Supersymmetric fermions on a graph of seven sites and eleven bonds

Spinless fermions may not occupy both ends of a bond, and the bonds are 1–2, 1–3, 2–3, 2–4, 2–5, 3–4, 3–5, 3–6, 5–6, 5–7, 6–7. Pᵢ projects on the states with all neighbours of i empty, and H = Σᵢ λᵢ²Pᵢ + Σ λᵢλⱼ(Pᵢc†ᵢcⱼPⱼ + h.c.), the second sum over bonds. Find the lowest eigenvalue E₀, and the particle numbers N at which it occurs, for
  (a) λ = (2, 1, 1, 2, 1, 1, 2)
  (b) λ = (1, 2, 1, 1, 1, 1, 1)
  (c) λ = (2, 3, 1, 2, 1, 3, 3)
  (d) λ = (1, 1, 1, 1, 2, 1, 1)

(a) Q = Σ λᵢcᵢPᵢ has Q² = 0 and QQ† + Q†Q = H. So H ≥ 0, and Q pairs every state of positive energy with one of the other parity. Counting configurations by N gives Witten's index 1 − 7 + 10 − 3 = 1, so E₀ = 0. With kets listing the occupied sites, created in ascending order, Q|i⟩ = λᵢ|∅⟩ and
  Q|14⟩ = −2|1⟩ + 2|4⟩; Q|15⟩ = −|1⟩ + 2|5⟩; Q|16⟩ = −|1⟩ + 2|6⟩; Q|17⟩ = −2|1⟩ + 2|7⟩; Q|26⟩ = −|2⟩ + |6⟩; Q|27⟩ = −2|2⟩ + |7⟩; Q|37⟩ = −2|3⟩ + |7⟩; Q|45⟩ = −|4⟩ + 2|5⟩; Q|46⟩ = −|4⟩ + 2|6⟩; Q|47⟩ = −2|4⟩ + 2|7⟩
  Q|145⟩ = |14⟩ − 2|15⟩ + 2|45⟩; Q|146⟩ = |14⟩ − 2|16⟩ + 2|46⟩; Q|147⟩ = 2|14⟩ − 2|17⟩ + 2|47⟩
On N = 1 to 3, Q has the ranks 1, 6, 3, whatever the λ, as rescaling each ket by the product of its λᵢ shows. A sector has as many zero-energy states as configurations, minus the ranks of Q into it and out of it. At N = 2 the number of zero-energy states is 10 − 6 − 3 = 1, namely −2|16⟩ + |17⟩ + 8|26⟩ − 4|27⟩ − 2|46⟩ + |47⟩. On that state Q gives the coefficients 2 − 2 on |1⟩, −8 + 8 on |2⟩, 2 − 2 on |4⟩, −4 + 8 − 4 on |6⟩, 2 − 4 + 2 on |7⟩, and Q† gives 4 − 4 on |146⟩, −2 + 2 on |147⟩. All these sums vanish. So E₀ = 0, and it occurs only at N = 2.

(b) Now
  Q|14⟩ = −|1⟩ + |4⟩; Q|15⟩ = −|1⟩ + |5⟩; Q|16⟩ = −|1⟩ + |6⟩; Q|17⟩ = −|1⟩ + |7⟩; Q|26⟩ = −|2⟩ + 2|6⟩; Q|27⟩ = −|2⟩ + 2|7⟩; Q|37⟩ = −|3⟩ + |7⟩; Q|45⟩ = −|4⟩ + |5⟩; Q|46⟩ = −|4⟩ + |6⟩; Q|47⟩ = −|4⟩ + |7⟩
  Q|145⟩ = |14⟩ − |15⟩ + |45⟩; Q|146⟩ = |14⟩ − |16⟩ + |46⟩; Q|147⟩ = |14⟩ − |17⟩ + |47⟩
On N = 1 to 3, Q has the ranks 1, 6, 3. At N = 2 the number of zero-energy states is 10 − 6 − 3 = 1, namely −|16⟩ + |17⟩ + |26⟩ − |27⟩ − |46⟩ + |47⟩. On that state Q gives the coefficients 1 − 1 on |1⟩, −1 + 1 on |2⟩, 1 − 1 on |4⟩, −1 + 2 − 1 on |6⟩, 1 − 2 + 1 on |7⟩, and Q† gives 1 − 1 on |146⟩, −1 + 1 on |147⟩. All these sums vanish. So E₀ = 0, and it occurs only at N = 2.

(c) Now
  Q|14⟩ = −2|1⟩ + 2|4⟩; Q|15⟩ = −|1⟩ + 2|5⟩; Q|16⟩ = −3|1⟩ + 2|6⟩; Q|17⟩ = −3|1⟩ + 2|7⟩; Q|26⟩ = −3|2⟩ + 3|6⟩; Q|27⟩ = −3|2⟩ + 3|7⟩; Q|37⟩ = −3|3⟩ + |7⟩; Q|45⟩ = −|4⟩ + 2|5⟩; Q|46⟩ = −3|4⟩ + 2|6⟩; Q|47⟩ = −3|4⟩ + 2|7⟩
  Q|145⟩ = |14⟩ − 2|15⟩ + 2|45⟩; Q|146⟩ = 3|14⟩ − 2|16⟩ + 2|46⟩; Q|147⟩ = 3|14⟩ − 2|17⟩ + 2|47⟩
On N = 1 to 3, Q has the ranks 1, 6, 3. At N = 2 the number of zero-energy states is 10 − 6 − 3 = 1, namely −3|16⟩ + 3|17⟩ + 4|26⟩ − 4|27⟩ − 3|46⟩ + 3|47⟩. On that state Q gives the coefficients 9 − 9 on |1⟩, −12 + 12 on |2⟩, 9 − 9 on |4⟩, −6 + 12 − 6 on |6⟩, 6 − 12 + 6 on |7⟩, and Q† gives 6 − 6 on |146⟩, −6 + 6 on |147⟩. All these sums vanish. So E₀ = 0, and it occurs only at N = 2.

(d) Now
  Q|14⟩ = −|1⟩ + |4⟩; Q|15⟩ = −2|1⟩ + |5⟩; Q|16⟩ = −|1⟩ + |6⟩; Q|17⟩ = −|1⟩ + |7⟩; Q|26⟩ = −|2⟩ + |6⟩; Q|27⟩ = −|2⟩ + |7⟩; Q|37⟩ = −|3⟩ + |7⟩; Q|45⟩ = −2|4⟩ + |5⟩; Q|46⟩ = −|4⟩ + |6⟩; Q|47⟩ = −|4⟩ + |7⟩
  Q|145⟩ = 2|14⟩ − |15⟩ + |45⟩; Q|146⟩ = |14⟩ − |16⟩ + |46⟩; Q|147⟩ = |14⟩ − |17⟩ + |47⟩
On N = 1 to 3, Q has the ranks 1, 6, 3. At N = 2 the number of zero-energy states is 10 − 6 − 3 = 1, namely −|16⟩ + |17⟩ + 2|26⟩ − 2|27⟩ − |46⟩ + |47⟩. On that state Q gives the coefficients 1 − 1 on |1⟩, −2 + 2 on |2⟩, 1 − 1 on |4⟩, −1 + 2 − 1 on |6⟩, 1 − 2 + 1 on |7⟩, and Q† gives 1 − 1 on |146⟩, −1 + 1 on |147⟩. All these sums vanish. So E₀ = 0, and it occurs only at N = 2.